The order of the low levels of two electrons on charges 3/2, 3/2, 3/2 and 1 (regular tetrahedron, R = 1.5 bohr)

Two electrons move in the continuum around fixed point charges: X(1), X(2), X(3) and X(4) form a regular tetrahedron of edge R, where R = 1.5. In atomic units Ĥ = h₁ + h₂ + 1/r₁₂, with h = −∇²/2 − (3/2)/r_X(1) − (3/2)/r_X(2) − (3/2)/r_X(3) − 1/r_X(4). Energies omit the Coulomb energy among the centres, 3·(3/2)/1.5 + 3·(9/4)/1.5 = 7.5. The point group is C3v, with X(1) at (0.43, 0.75, −0.22), X(2) at (0.43, −0.75, −0.22), X(3) at (−0.87, 0, −0.22) and X(4) at (0, 0, 1.00). Levels are numbered 1¹A₁, 2¹A₁, … in each sector. How much of their order can be proved?

Bounds are rounded outwards (lower ones down, upper ones up). Gaps come from the printed numbers.

The states of h below −0.74 are counted by the eigenvalues above 1 of its Birman–Schwinger kernel. Expanding that in 1540 Sturmians, with a bound on the rest, shows that eigenvalue number 30 is at most 0.944, so there are only 29: 10×a₁ + 9×e + a₂. Gaussian orbitals |i⟩ approximate those, and 2×a₁ + 2×e more allow for correlation. Bounds on their residuals prove h ≥ Σ eᵢ|i⟩⟨i| − 0.74(1 − P), where P projects on all 35. These are the main ones used below, with their radius about the centre of charge, their mean inverse distance from each kind of centre (which shows where they sit) and their e:

orbital | √⟨r²⟩ | ⟨1/r_X(1)⟩ | ⟨1/r_X(4)⟩ | e
1a₁ | 1.01 | 1.07 | 0.86 | −4.375
1e | 1.33 | 1.02 | 0.65 | −3.095
2a₁ | 1.45 | 0.70 | 1.24 | −2.747
3a₁ | 2.28 | 0.55 | 0.51 | −1.900
2e | 2.1 | 0.61 | 0.53 | −1.701
4a₁ | 2.1 | 0.57 | 0.64 | −1.659
3e | 2.3 | 0.52 | 0.54 | −1.566

Without repulsion a configuration has its bare energy, the sum of its e. A state with an electron outside P is only known to lie above −4.375 − 0.74 = −5.115, a ceiling on every bound from these orbitals. Bazley's projection restores part of the repulsion: by Cauchy–Schwarz, 1/r₁₂ is at least the operator that is (Q r₁₂ Q)⁻¹ on a set Q of configurations and 0 elsewhere, so that replacement lowers every level. Here Q holds all 1225 products, and the true Ĥ in the same space gives upper bounds (39 s). Each gap is relative to the level's distance below the one-electron ion at −4.373.

level | leading configuration (uncertified) | its bare energy | lower | upper | gap
1¹A₁ | (1a₁)² 97% | −4.375 − 4.375 = −8.750 | −7.894 | −7.841 | 1.5%
1³E | 1a₁ 1e 99% | −4.375 − 3.095 = −7.470 | −6.864 | −6.841 | 0.93%
1¹E | 1a₁ 1e 94% | −4.375 − 3.095 = −7.470 | −6.627 | −6.542 | 3.9%
1³A₁ | 1a₁ 2a₁ 99% | −4.375 − 2.747 = −7.122 | −6.535 | −6.511 | 1.1%
2¹A₁ | 1a₁ 2a₁ 95% | −4.375 − 2.747 = −7.122 | −6.389 | −6.324 | 3.3%
2³A₁ | 1a₁ 3a₁ 97% | −4.375 − 1.900 = −6.275 | −5.820 | −5.804 | 1.1%
3¹A₁ | 1a₁ 3a₁ 92% | −4.375 − 1.900 = −6.275 | −5.761 | −5.719 | 3.1%
2¹E | 1a₁ 2e 61% | −4.375 − 1.701 = −6.076 | −5.648 | −5.630 | 1.4%
1³A₂ | (1e)² 99% | −3.095 − 3.095 = −6.190 | −5.612 | −5.584 | 2.3%
2³E | 1a₁ 2e 95% | −4.375 − 1.701 = −6.076 | −5.590 | −5.567 | 1.9%
4¹A₁ | 1a₁ 4a₁ 80% | −4.375 − 1.659 = −6.034 | −5.567 | −5.542 | 2.1%
3³A₁ | 1a₁ 4a₁ 95% | −4.375 − 1.659 = −6.034 | −5.550 | −5.526 | 2.1%
3¹E | 1a₁ 3e 74% | −4.375 − 1.566 = −5.941 | −5.510 | −5.490 | 1.8%
3³E | 1a₁ 3e 95% | −4.375 − 1.566 = −5.941 | −5.485 | −5.467 | 1.6%

The same calculation puts every other level at −5.423 or above, so exactly 4·1 + 3·2 + 4·3 + 3·6 = 40 states lie lower, counting each level's spin and spatial degeneracy. The proved order is 1¹A₁ < 1³E < 1¹E < 1³A₁ < 2¹A₁ < 2³A₁ < 3¹A₁ < 2¹E < {1³A₂, 2³E, 4¹A₁, 3³A₁} < 3¹E < 3³E, with chains of overlapping enclosures in braces. Within braces, 1³A₂ lies below 4¹A₁ and 3³A₁; 2³E lies below 3³A₁. Repulsion puts 2¹E below 1³A₂, although 1a₁ 2e starts 0.114 above (1e)².

Separate Temple–Lehmann bounds with correlated Gaussians narrow 1¹A₁ to [−7.8481130, −7.8480891], 1³E to [−6.844205, −6.844096], 1¹E to [−6.557641, −6.557386] and 2¹A₁ to [−6.3382, −6.3369].

Where one configuration makes up at least half of both a triplet and a singlet of the same symmetry, the best of these enclosures test Hund's rule. The means are those of the pure configuration in each spin:

configuration | levels | ⟨r₁₂⟩ | ⟨1/r₁₂⟩ | singlet − triplet | lower level
1a₁ 1e | 1³E, 1¹E | 1.77, 1.30 | 0.642, 1.02 | [0.286455, 0.286819] | triplet
1a₁ 2a₁ | 1³A₁, 2¹A₁ | 1.83, 1.49 | 0.626, 0.865 | [0.1728, 0.1981] | triplet
1a₁ 3a₁ | 2³A₁, 3¹A₁ | 2.35, 2.29 | 0.492, 0.609 | [0.043, 0.101] | triplet
1a₁ 2e | 2³E, 2¹E | 2.19, 2.15 | 0.536, 0.598 | [−0.081, −0.040] | singlet
1a₁ 4a₁ | 3³A₁, 4¹A₁ | 2.19, 2.15 | 0.534, 0.588 | [−0.041, 0.008] | undecided
1a₁ 3e | 3³E, 3¹E | 2.33, 2.31 | 0.502, 0.540 | [−0.043, −0.005] | singlet